NH⁷⁺ at a bond length of 2, lowest π state: from a local energy fitted at a few configurations to a proof

An electron moves around two fixed nuclei on the z axis: A, of charge 7, at z = −1, and B, of charge 1, at z = 1. Its distances are a from A and b from B. E is the lowest level with angular momentum 1 about the z axis. In atomic units, without the constant Coulomb energy between A and B,
  H = −∇²/2 + V, with V = −7/a − 1/b.
A large variational calculation gives E ≈ −6.61142 (computed), and the continuum for this symmetry starts at 0. The task is to prove a lower bound without a basis set.

The configurations are |a − b| ≤ 2 ≤ a + b. Let c = (a² + b² − 4)/(2ab), the cosine of the angle between the directions to A and B. The lowest state is unique and has no nodes beyond those that its symmetry forces, so it is χ times a function of a and b, where χ = x + iy. As ∇²χ = 0, ∇²(χf) = χΔf, where Δf = ∇²f + 2∇χ·∇f/χ. Then
  |∇a|² = 1, |∇b|² = 1, ∇a·∇b = c, Δa = 4/a, Δb = 4/b.

The local energy of φ = χ exp(−S) is
  W = Hφ/φ = V + ΔS/2 − |∇S|²/2.
For any state ψ of this form, integration by parts gives ⟨ψ|H − W|ψ⟩ = ∫|∇ψ − ψ∇φ/φ|²/2 ≥ 0, so E ≥ inf W (Barta's inequality). Here S must be finite inside the region. It may have cusps, but no kink across a surface, which would add a delta function to W. It is easy to choose the coefficients that maximize the lowest W on a sample of configurations, but that proves nothing, since the optimum tends to push W down wherever it is not sampled. So minimize W numerically to find a counterexample, a simple configuration where W is lower, add it to the sample, and optimize again. The coefficients are rounded one at a time, optimizing the rest again. Rounding can lower W a little. The final bound is a round number just below inf W, and its gap to E comes from the printed numbers. Where W can diverge, the constraint is that its leading coefficient is not negative. Limits are for ε → 0⁺.

Take S = αa + βb + γ(a − b)² + δ(a − b)³ + η ln(1 + a + b), for which
  ∂S/∂a = α + 2γ(a − b) + 3δ(a − b)² + η/(1 + a + b),
  ∂S/∂b = β − 2γ(a − b) − 3δ(a − b)² + η/(1 + a + b),
  ΔS = 4α/a + 8γ(a − b)/a + 12δ(a − b)²/a + 4β/b − 8γ(a − b)/b − 12δ(a − b)²/b + 4γ + 12δ(a − b) − 4γc − 12δc(a − b) + 4η/(a(1 + a + b)) + 4η/(b(1 + a + b)) − 2η/(1 + a + b)² − 2ηc/(1 + a + b)².
The last three terms of S were picked by scanning about 35 simple ones, with constants sized from the variational wave function. That scan already optimized S over all configurations, and proved E ≥ −6.6238 with
  S = 3.417a + 0.2056b − 0.059(a − b)² − 0.009(a − b)³ − 0.134 ln(1 + a + b).
Here the coefficients are found again from a sample, and the known optimum's gap to E sets how finely to round, and when to stop.

Begin with a sample of typical configurations, drawn at random from the variational wave function and moved to the nearest points of a coarse grid:
  a = 0.75, b = 2.25 (on the side of A): W = −α²/2 − 13αβ/27 + 14αγ/9 − 7αδ/2 − 10αη/27 − β²/2 − 14βγ/9 + 7βδ/2 − 10βη/27 − 14γ²/3 + 21γδ − 189δ²/8 − 5η²/54 + 8α/3 + 8β/9 − 116γ/27 + 22δ/3 + 43η/54 − 88/9
  a = 1.35, b = 0.85 (on the side of B): W ≈ −6.3617 + 1.4815α + 2.3529β + 2.3965γ + 4.2484δ + 1.1625η − (0.70711α − 0.4483β + 1.1554γ + 0.86655δ + 0.080878η)² − (0.54684β − 0.54684γ − 0.41013δ + 0.17089η)²
  a = 0.1, b = 2.1 (on the axis, on the side of A): W = −α²/2 − αβ − 5αη/8 − β²/2 − 5βη/8 − 25η²/128 + 20α + 20β/21 − 1600γ/21 + 1600δ/7 + 17075η/2688 − 1480/21
  a = 0.225, b = 1.975 (on the side of A): W ≈ −31.6174 + 8.88889α + 1.01266β − 25.4571γ + 61.2869δ + 3.00193η − (0.707107α − 0.0387864β − 2.61063γ + 6.85289δ + 0.20885η)² − (0.706042β + 2.47115γ − 6.48676δ + 0.220638η)²
  a = 0.35, b = 1.85 (on the side of A): W ≈ −20.5405 + 5.71429α + 1.08108β − 11.1969γ + 19.112δ + 2.06021η − (0.707107α − 0.248443β − 2.86665γ + 6.44996δ + 0.143332η)² − (0.662024β + 1.98607γ − 4.46866δ + 0.206883η)²
  a = 0.5, b = 2 (on the side of A): W ≈ −14.5 + 4α + β − 7.25γ + 12.375δ + 1.33673η − (0.707107α + 0.0883883β − 1.85616γ + 4.17635δ + 0.227284η)² − (0.701561β + 2.10468γ − 4.73554δ + 0.200446η)²

Round 1. The best coefficients for the sample are about η = −2.4, δ = −0.26, γ = −0.789, β = 0.6902 and α = 4.188, and the lowest W in it is then −6.3252. That is above the computed E, so W must be lower somewhere else.
A counterexample is a = ε, b = 2 + ε (at A), where
  εW → 2α − 8γ + 24δ + 2η/3 − 7.
With these coefficients that is −0.15, so W → −∞. Add it to the sample.

Round 2. The best coefficients for the sample are about η = −0.17, δ = −0.26, γ = −0.7884, β = 0.0174 and α = 3.5231, and the lowest W in it is then −6.3400. That is above the computed E, so W must be lower somewhere else.
A counterexample is a = 0.5, b = 1.5 (between A and B, on the side of A), where
  W ≈ −14.67 + 4α + 1.333β − 1.333γ − 4δ + 1.778η − (0.7071α − 0.7071β − 2.828γ + 4.243δ)².
With these coefficients that is −11.76. Add it to the sample.

Round 3. The best coefficients for the sample are about η = 0.38, δ = −0.0158, γ = −0.0587, β = −0.0148 and α = 3.3492, and the lowest W in it is then −6.6119.
A counterexample is a = 1, b = 1.4 (on the side of A), where
  W ≈ −7.7143 + 2α + 1.4286β + 2.2857γ − 3.0171δ + 0.95403η − (0.70711α − 0.26264β − 0.7758γ + 0.46548δ + 0.13073η)² − (0.65652β + 0.52522γ − 0.31513δ + 0.19309η)².
With these coefficients that is −6.814. Add it to the sample.

Round 4. The best coefficients for the sample are about η = −0.11, δ = −0.0039, γ = −0.0293, β = 0.1381 and α = 3.4672, and the lowest W in it is then −6.6130.
A counterexample is a = 2 + ε, b = ε (at B), where
  εW → 2β − 8γ − 24δ + 2η/3 − 1.
With these coefficients that is −0.47, so W → −∞. Add it to the sample.

Round 5. The best coefficients for the sample are about η = 0.009, δ = −0.0108, γ = −0.0574, β = 0.138 and α = 3.4028, and the lowest W in it is then −6.6168.
A counterexample is a = 2.05, b = 0.05 (on the axis, on the side of B), where
  W ≈ −23.415 + 0.97561α + 40β − 156.1γ − 468.29δ + 13.01η − (0.70711α + 0.70711β + 0.4562η)².
With these coefficients that is −6.729. Add it to the sample.

Round 6. The best coefficients for the sample are about η = 0.011, δ = −0.011, γ = −0.0582, β = 0.1385 and α = 3.4014, and the lowest W in it is then −6.6167.
A counterexample is a = 0.2, b = 2.2 (on the axis, on the side of A), where
  W = −α²/2 − αβ − 10αη/17 − β²/2 − 10βη/17 − 50η²/289 + 10α + 10β/11 − 400γ/11 + 1200δ/11 + 9650η/3179 − 390/11.
With these coefficients that is −6.6533. Add it to the sample.

Round 7. The best coefficients for the sample are about η = −0.13, δ = −0.0092, γ = −0.0586, β = 0.199 and α = 3.4195, and the lowest W in it is then −6.6193.
A counterexample is a = 0.4, b = 1.6 (between A and B, on the side of A), where
  W ≈ −18.125 + 5α + 1.25β − 5γ + 1.8δ + 2.08333η − (0.707107α − 0.707107β − 3.39411γ + 6.1094δ)².
With these coefficients that is −6.6292. Add it to the sample.

Round 8. The best coefficients for the sample are about η = −0.084, δ = −0.0097, γ = −0.0586, β = 0.18 and α = 3.4134, and the lowest W in it is then −6.6195.
A counterexample is a = 0.7, b = 1.8 (on the side of A), where
  W ≈ −10.55556 + 2.857143α + 1.111111β − 1.626984γ − 0.9690476δ + 1.060901η − (0.7071068α − 0.07576144β − 1.72231γ + 2.841812δ + 0.1803844η)² − (0.7030364β + 1.54668γ − 2.552022δ + 0.2008675η)².
With these coefficients that is −6.6321. Add it to the sample.

Round 9. The best coefficients for the sample are about η = −0.15, δ = −0.0095, γ = −0.0583, β = 0.2035 and α = 3.431, and the lowest W in it is then −6.6209.
A counterexample is a = 1, b = 3 (on the axis, on the side of A), where
  W = −α²/2 − αβ − 2αη/5 − β²/2 − 2βη/5 − 2η²/25 + 2α + 2β/3 − 16γ/3 + 16δ + 34η/75 − 22/3.
With these coefficients that is −6.6333. Add it to the sample.

Round 10. The best coefficients for the sample are about η = −0.13, δ = −0.0091, γ = −0.0584, β = 0.201 and α = 3.4194, and the lowest W in it is then −6.6212.
A counterexample is a = 0.5, b = 2.5 (on the axis, on the side of A), where
  W ≈ −14.4 + 4α + 0.8β − 12.8γ + 38.4δ + 1.075η − (0.707107α + 0.707107β + 0.353553η)².
With these coefficients that is −6.6237. Add it to the sample.

Round 11. The best coefficients for the sample are about η = −0.12, δ = −0.009, γ = −0.0587, β = 0.1995 and α = 3.414, and the lowest W in it is then −6.6215.
A counterexample is a = 0.7, b = 2 (on the side of A), where
  W ≈ −10.5 + 2.85714α + β − 3.17857γ + 2.98071δ + 0.956642η − (0.707107α + 0.123744β − 1.51674γ + 2.95765δ + 0.224554η)² − (0.696195β + 1.81011γ − 3.52971δ + 0.188161η)².
With these coefficients that is −6.6248. Add it to the sample.

Round 12. The best coefficients for the sample are about η = −0.14, δ = −0.0087, γ = −0.0585, β = 0.2089 and α = 3.4171, and the lowest W in it is then −6.6230.
A counterexample is a = 0.3, b = 1.7 (between A and B, on the side of A), where
  W ≈ −23.9216 + 6.66667α + 1.17647β − 11.3725γ + 15.4824δ + 2.61438η − (0.707107α − 0.707107β − 3.9598γ + 8.31558δ)².
With these coefficients that is −6.6250. Add it to the sample.

Round 13. The best coefficients for the sample are about η = −0.14, δ = −0.009, γ = −0.0587, β = 0.206 and α = 3.4201, and the lowest W in it is then −6.6231.
A counterexample is a = 0.35, b = 1.65 (between A and B, on the side of A), where
  W ≈ −20.6061 + 5.71429α + 1.21212β − 7.70563γ + 7.22597δ + 2.3088η − (0.707107α − 0.707107β − 3.67696γ + 7.17006δ)².
With these coefficients that is −6.6247. Add it to the sample.

Round 14. The best coefficients for the sample are about η = −0.138, δ = −0.0087, γ = −0.0584, β = 0.208 and α = 3.4171, and the lowest W in it is then −6.6231.
No configuration is much lower now. With S = 3.4171a + 0.208b − 0.0584(a − b)² − 0.0087(a − b)³ − 0.138 ln(1 + a + b), the inequality W ≥ −6.6245, with its denominators cleared, was verified rigorously for all configurations by Bernstein subdivision. That proves E ≥ −6.6245, which leaves a gap of 0.013 to the computed E. This bound is worse than the −6.6238 that the scan had already proved. Without rounding, the lowest W in the sample could reach −6.6230 (computed). So no coefficients can give more than about that, and the rest of the gap needs more terms.